The lowest band of a two-dimensional electron in a reversing magnetic field

H = −∂²/∂x² + (−i∂/∂y − A(x))² acts in the continuum plane. The field B = A′ is 2 for x < 0, −0.5 for 0 < x < 2 and 1 for x > 2, and A(0) = 0. Enclose E, the bottom of the spectrum.

Bounds are rounded outwards (lower ones down, upper ones up), and the least values of G and the parabolas' minima are rounded down. Gaps come from the printed numbers.

Here A = 2x, −½x and x − 3 in turn. For ψ = e^(iky)f(x), the potential for f is (A − k)², with lowest level E(k). The commutator of the two velocities gives H ≥ B ≥ −0.5. Keeping some kinetic energy, H ≥ −0.84∂²/∂x² + 0.4B, a potential with steps 0.8, −0.2 and 0.4 whose spectrum starts above 0.226.

From above, take f = 27 + 12x − 4x² on −1.5 < x < 4.5, and 0 elsewhere.
x | ∫f² | ∫f′² | ∫Af² | ∫A²f²
−1.5 to 0 | 4293/10 | 504 | −7047/20 | 31347/70
0 to 2 | 11402/5 | 224/3 | −18407/15 | 29258/35
2 to 4.5 | 2875/2 | 1720/3 | −8875/24 | 27375/56
The best k is ⟨A⟩ ≈ −0.4700, with energy 0.2778 + 0.4274 − 0.2209, so E ≤ 0.485.

At k = −0.5, for any continuous F, expanding ∫(f′ + Ff)² ≥ 0 bounds E(k) by the least of G = F′ − F² + (A + 0.5)².
x | F | G | least
below −0.5 | −0.38 + 1.4x | 1.5056 + 3.064x + 2.04x² | 0.355
−0.5 to −0.25 | −0.44 + 1.28x | 1.3364 + 3.1264x + 2.3616x² | 0.363
−0.25 to 0 | −0.53 + 0.92x | 0.8891 + 2.9752x + 3.1536x² | 0.342
0 to 0.25 | −0.53 + 0.4x | 0.3691 − 0.076x + 0.09x² | 0.355
0.25 to 0.5 | −0.53 + 0.4x | 0.3691 − 0.076x + 0.09x² | 0.353
0.5 to 0.75 | −0.53 + 0.4x | 0.3691 − 0.076x + 0.09x² | 0.353
0.75 to 1 | −0.53 + 0.4x | 0.3691 − 0.076x + 0.09x² | 0.362
1 to 1.25 | −0.49 + 0.36x | 0.3699 − 0.1472x + 0.1204x² | 0.343
1.25 to 1.5 | −0.44 + 0.32x | 0.3764 − 0.2184x + 0.1476x² | 0.334
1.5 to 1.75 | −0.38 + 0.28x | 0.3856 − 0.2872x + 0.1716x² | 0.340
1.75 to 2 | −0.31 + 0.24x | 0.3939 − 0.3512x + 0.1924x² | 0.368
2 to 2.25 | −0.55 + 0.36x | 6.3075 − 4.604x + 0.8704x² | 0.354
2.25 to 2.5 | −0.82 + 0.48x | 6.0576 − 4.2128x + 0.7696x² | 0.335
2.5 to 2.75 | −1.02 + 0.56x | 5.7696 − 3.8576x + 0.6864x² | 0.352
2.75 to 3 | −1.02 + 0.56x | 5.7696 − 3.8576x + 0.6864x² | 0.349
above 3 | −2.04 + 0.9x | 2.9884 − 1.328x + 0.19x² | 0.667
So E(−0.5) ≥ 0.334, against an uncertified estimate of 0.413.

Outside −5 ≤ k ≤ 4, |A − k| ≥ 4 for 0 ≤ x ≤ 2. Any zero of A − k then has 2.5 magnetic lengths of uniform field on each side. Cut out with Neumann ends, that oscillator starts above 0.98|B|, and the potential is higher everywhere else, so E(k) ≥ 0.98. In between, E(k) − k² is a minimum of functions linear in k, so it's concave and lies above its chords. Fine step potentials bound E(k) at each node:
k | E(k) ≥ | parabola below E back to the last node (rounded) | its minimum
−5 | 1.999 | – | –
−3.5 | 1.999 | k² + 8.5000k + 19.4990 | 1.436 at −4.25
−2 | 1.860 | k² + 5.4073k + 8.6747 | 1.364 at −2.70
−0.7 | 0.440 | k² + 1.6077k + 1.0754 | 0.429 at −0.80
−0.5 | 0.412 | k² + 1.0600k + 0.6920 | 0.411 at −0.53
0 | 0.618 | k² + 0.9120k + 0.6180 | 0.410 at −0.46
0.9 | 0.990 | k² − 0.4867k + 0.6180 | 0.558 at 0.24
2 | 0.999 | k² − 2.8918k + 2.7826 | 0.691 at 1.45
3 | 0.999 | k² − 5.0000k + 6.9990 | 0.749 at 2.50
4 | 0.999 | k² − 7.0000k + 12.9990 | 0.749 at 3.50
The weakest stretch, −0.5 to 0, gives E ≥ 0.410.

Finite elements at k = −0.518 give E ≤ 0.412608. Adding nodes where the bound is weakest, with each E(k) bounded to five places:
nodes | weakest k | lower | gap/max abs(B) | seconds
2 | −0.44 | −19 | 9.7 | 0.8
4 | 1.95 | −3.2 | 1.8 | 1
7 | 3.00 | −0.01 | 0.21 | 2
11 | −0.53 | 0.41191 | 3.5e-4 | 3
13 | −0.52 | 0.412557 | 2.6e-5 | 4
With 13 nodes, the parabolas stay above the unrounded upper bound outside [−0.54, −0.5], so any minimizing k lies there.

At k = −0.518, ⟨x⟩ ≈ 1.38, ⟨(A − k)²⟩ ≈ 0.152 and E″ ≈ 1.7, and the regions hold 0.0892, 0.6321 and 0.2787 of the state (uncertified). The band dips at least 0.587 below the bulk Landau level 1.